The magnetization curve of the spin-1 XXZ bond-alternating chain with single-ion anisotropy

Each cell n ∈ ℤ has spins aₙ and bₙ of length 1 (ħ = 1), and

H = H₀ − h Sᶻ_total, with H₀ = Σₙ [aˣₙbˣₙ + aʸₙbʸₙ + 0.5 [aᶻₙbᶻₙ + bˣₙaˣₙ₊₁ + bʸₙaʸₙ₊₁ + (aᶻₙ)² + (bᶻₙ)²] + 0.25 bᶻₙaᶻₙ₊₁].

Bound M, the ground state's Sᶻ per cell, for h ≥ 0.

Bounds on energies, M and h are rounded outwards (lower ones down, upper ones up). Widths come from the printed bounds.

Let e(h) be the ground-state energy per cell. At h = 2, the translates of

K = 0.5 (aˣ₁bˣ₁ + aʸ₁bʸ₁) + 0.5 (aˣ₂bˣ₂ + aʸ₂bʸ₂) + 0.25 aᶻ₁bᶻ₁ + 0.25 aᶻ₂bᶻ₂ + 0.5 (bˣ₁aˣ₂ + bʸ₁aʸ₂) + 0.25 bᶻ₁aᶻ₂ − 0.1 (aᶻ₁)² + 0.6 (aᶻ₂)² + 0.6 (bᶻ₁)² − 0.1 (bᶻ₂)² − 0.5 aᶻ₁ − 1.5 aᶻ₂ − 1.5 bᶻ₁ − 0.5 bᶻ₂

add up to H. The lowest sectors of K begin at −2.434 for total Sᶻ = 1 (16 states), −2.671 for 2 (10), −(85 + √481)/40 ≈ −2.6733 for 3 (4) and −2.25 for 4 (1). So e(2) ≥ −2.674.

Below, L ≤ e comes in the same way from clusters of up to seven spins, with optimized weights. These are separate certificates, which are not printed, and L(2) = −2.643 improves on the bound from K. A matrix-product state with ⟨H₀⟩ ≤ ε and magnetization m (both rounded safely) gives e ≤ U = ε − hm, rounded up. Reversing all spins shows that M ≥ 0 for h > 0. A ground state at h is a trial state at h′, so (h′ − h)M ≤ U(h) − L(h′), and the best h′ on each side gives the last column. A cluster certificate proves M = 2 for h > 2.751.

h | ε | m | U | L | proved M
0 | −1.41 | 0 | −1.41 | −1.436 | within ±0.17
0.25 | −1.3901 | 0.1311 | −1.4228 | −1.452 | 0 to 0.33
0.5 | −1.3313 | 0.2878 | −1.4752 | −1.504 | 0.09 to 0.48
0.75 | −1.2312 | 0.4478 | −1.567 | −1.595 | 0.25 to 0.64
1 | −1.0854 | 0.6142 | −1.6996 | −1.727 | 0.41 to 0.81
1.25 | −0.8879 | 0.7896 | −1.8749 | −1.9 | 0.59 to 0.97
1.5 | −0.598 | 1 | −2.098 | −2.117 | 0.79 to 1.08
1.75 | −0.598 | 1 | −2.348 | −2.366 | 0.92 to 1.18
2 | −0.216 | 1.2032 | −2.6224 | −2.643 | 1.02 to 1.38
2.25 | 0.1753 | 1.3873 | −2.9461 | −2.967 | 1.21 to 1.54
2.5 | 0.6528 | 1.588 | −3.3172 | −3.329 | 1.40 to 1.74
2.75 | 1.75001 | 2 | −3.74999 | −3.75001 | 1.68 to 2
3 | 1.75 | 2 | −4.25 | −4.25 | 2

The trial states stay at m ≈ 1 (1/2 of saturation) from h = 1.5 to 1.75, but with U − L up to 0.019 there, M is held only loosely. The trial state at h = 1.5 has, averaged over n, ⟨aᶻₙ⟩ = 0.500, ⟨bᶻₙ⟩ = 0.500, ⟨aˣₙbˣₙ + aʸₙbʸₙ⟩ = −0.926, ⟨aᶻₙbᶻₙ⟩ = 0.059, ⟨bˣₙaˣₙ₊₁ + bʸₙaʸₙ₊₁⟩ = −0.581, ⟨bᶻₙaᶻₙ₊₁⟩ = 0.201, ⟨(aᶻₙ)²⟩ = 0.539 and ⟨(bᶻₙ)²⟩ = 0.539.

At h = 1.75, the rows 1.5 and 2 give (−2.117 + 2.348)/0.25 ≤ M ≤ (−2.348 + 2.643)/0.25. That interval depends on the cluster (a run of sites in the order a₁, b₁, a₂, …) as follows. The row a₁…b₂ beats the −2.674 of K on the same cluster, because K has simple weights in place of the optimal ones.

best of up to three clusters of each length, by the sum of both L | L(1.5) | L(2) | M(1.75) | width, as a part of saturation | time
a₁b₁a₂ | −2.215 | −2.765 | 0.53 to 1.67 | 57% | 0.08 s
a₁…b₂ | −2.171 | −2.671 | 0.70 to 1.30 | 30% | 0.1 s
a₁…a₃ | −2.136 | −2.666 | 0.84 to 1.28 | 22% | 0.2 s
a₁…b₃ | −2.127 | −2.645 | 0.88 to 1.19 | 16% | 0.8 s
first table (up to 7 spins) | −2.117 | −2.643 | 0.92 to 1.18 | 13% | 3 s

The rounded table can't prove an exactly flat plateau, but it limits how wide one can be. A state of magnetization M has ⟨H₀⟩ ≥ L + hM for every row of the first table. To be a ground state it must lie at or below every trial energy, which is possible only between the fields listed here for chosen values of M.

M | ⟨H₀⟩ ≥ | lowest h | highest h
0 | −1.436 | 0 | (−1.3901 + 1.436)/0.1311 ≤ 0.36
1 | −0.616 | (−0.616 + 0.8879)/(1 − 0.7896) ≥ 1.29 | (−0.216 + 0.616)/(1.2032 − 1) ≤ 1.97